Effective mass along ∇z from the ground state's density, in a rhombohedral lattice with space group R32

In the infinite continuum, H = −∇² + (∇²√ρ)/√ρ has ground state √ρ, where

ρ = 1 + 0.2 C₁ + 0.06 C₂
C₁ = cos(x + z) + cos(y − z) + cos(x − y − z)
C₂ = sin(2x − y) − sin(x − 2y) − sin(x + y)

The coordinates are the phases of the reciprocal basis vectors, in which ∇² = ∂x² + ∂x∂y + ∂y² + 0.75∂z². For small k along ∇z the lowest band is φ|k|². Bound φ = m/m*, which is also a mean-field condensate's superfluid fraction at this density.

Bounds are rounded outwards (lower ones down, upper ones up). Percentages come from the printed numbers.

For periodic u, the state √ρ exp(iκ(z + u)) has energy κ²J, where J = ⟨ρ|∇(z + u)|²⟩ is a mean over the cell. The best u is exact to order κ², so φ = min J/0.75. Subdividing the cell proves 0.39 ≤ ρ ≤ 1.61, so φ ≥ 0.39. By Cauchy–Schwarz, any conserved current also gives a lower bound. A uniform one gives φ ≥ 1/⟨1/ρ⟩ ≥ 0.92, and straight streamlines (Leggett) the mean of each line's harmonic mean, φ ≥ 0.93. At fixed z, ρ averages to 1, so no u(z) improves on φ ≤ 1.

Any u has a residual r = ∇·ρ∇(z + u), and correcting it would lower J by exactly ⟨r (−∇·ρ∇)⁻¹ r⟩. Replacing ρ there by its extremes puts the minimum between J − R/0.39 and J − R/1.61, where R = ⟨r (−∇²)⁻¹ r⟩. These four waves are needed, with −∇²f = tf:

wave | t | mean square
f₁ = sin(x + z) − sin(y − z) − sin(x − y − z) | 1.75 | 3/2
f₂ = sin(x − 2z) − sin(y + 2z) − sin(x − y + 2z) | 4 | 3/2
f₃ = sin(2x + 2z) − sin(2y − 2z) − sin(2x − 2y − 2z) | 7 | 3/2
f₄ = cos(3x − 2y − z) − cos(3x − y + z) − cos(2x − 3y − z) + cos(2x + y + z) + cos(x − 3y + z) − cos(x + 2y − z) | 7.75 | 3

∇z·∇C₁ = −0.75 f₁ and ∇z·∇C₂ = 0. So u = 0 has r = −0.15 f₁ and R = 0.15²×(3/2)/1.75 ≈ 0.019286, giving 0.934 ≤ φ ≤ 0.985. Next vary u in f₁.

−∇·(C₁∇f₁) = −2 f₂ + (7/4) f₃
−∇·(C₂∇f₁) = (13/8) f₄

With coefficient c₁, J = 0.75 + 0.45 c₁ + 2.625 c₁². Near its minimum, u = −0.086 f₁ has J ≈ 0.73071 and
r = 0.0005 f₁ − 0.0344 f₂ + 0.0301 f₃ + 0.008385 f₄.
Then R ≈ 0.0006653 (66.7% from f₂, 29.2% from f₃, 4.09% from f₄ and the rest from f₁), so 0.9720 ≤ φ ≤ 0.9738. The best u has the symmetry of ∇z·∇ρ, and all such waves up to a cutoff give:

symmetrized waves in u | J/0.75 ≤ | φ ≥ | φ ≤ | width/(1 − φ) | time
1 with t ≤ 1.75 | 0.9743 | 0.9720 | 0.9738 | 6.7% | 0.8 ms
3 with t ≤ 4.75 | 0.97369 | 0.97282 | 0.97348 | 2.5% | 0.6 ms
7 with t ≤ 7.75 | 0.973352 | 0.973253 | 0.973328 | 0.28% | 0.7 ms
17 with t ≤ 15.75 | 0.9733110 | 0.9733014 | 0.9733087 | 0.027% | 0.8 ms
39 with t ≤ 25.75 | 0.97330686 | 0.97330649 | 0.97330677 | 0.0010% | 1 ms

So 1.02742529 ≤ m*/m ≤ 1.02742560. Second order in ρ − 1 gives 1 − 0.019286/0.75, which is provably too high, by about 3.7% of 1 − φ. Along ∇x, φ lies in [0.9794, 0.9795], so that direction is lighter.

Changing the modulation gives:

ρ | second order | certified φ
1 + 0.1 C₁ + 0.03 C₂ | 0.9936 | [0.9935, 0.9936]
1 + 0.06 C₂ | 1 | 1
1 + 0.2 C₁ | 0.9743 | [0.9733, 0.9734]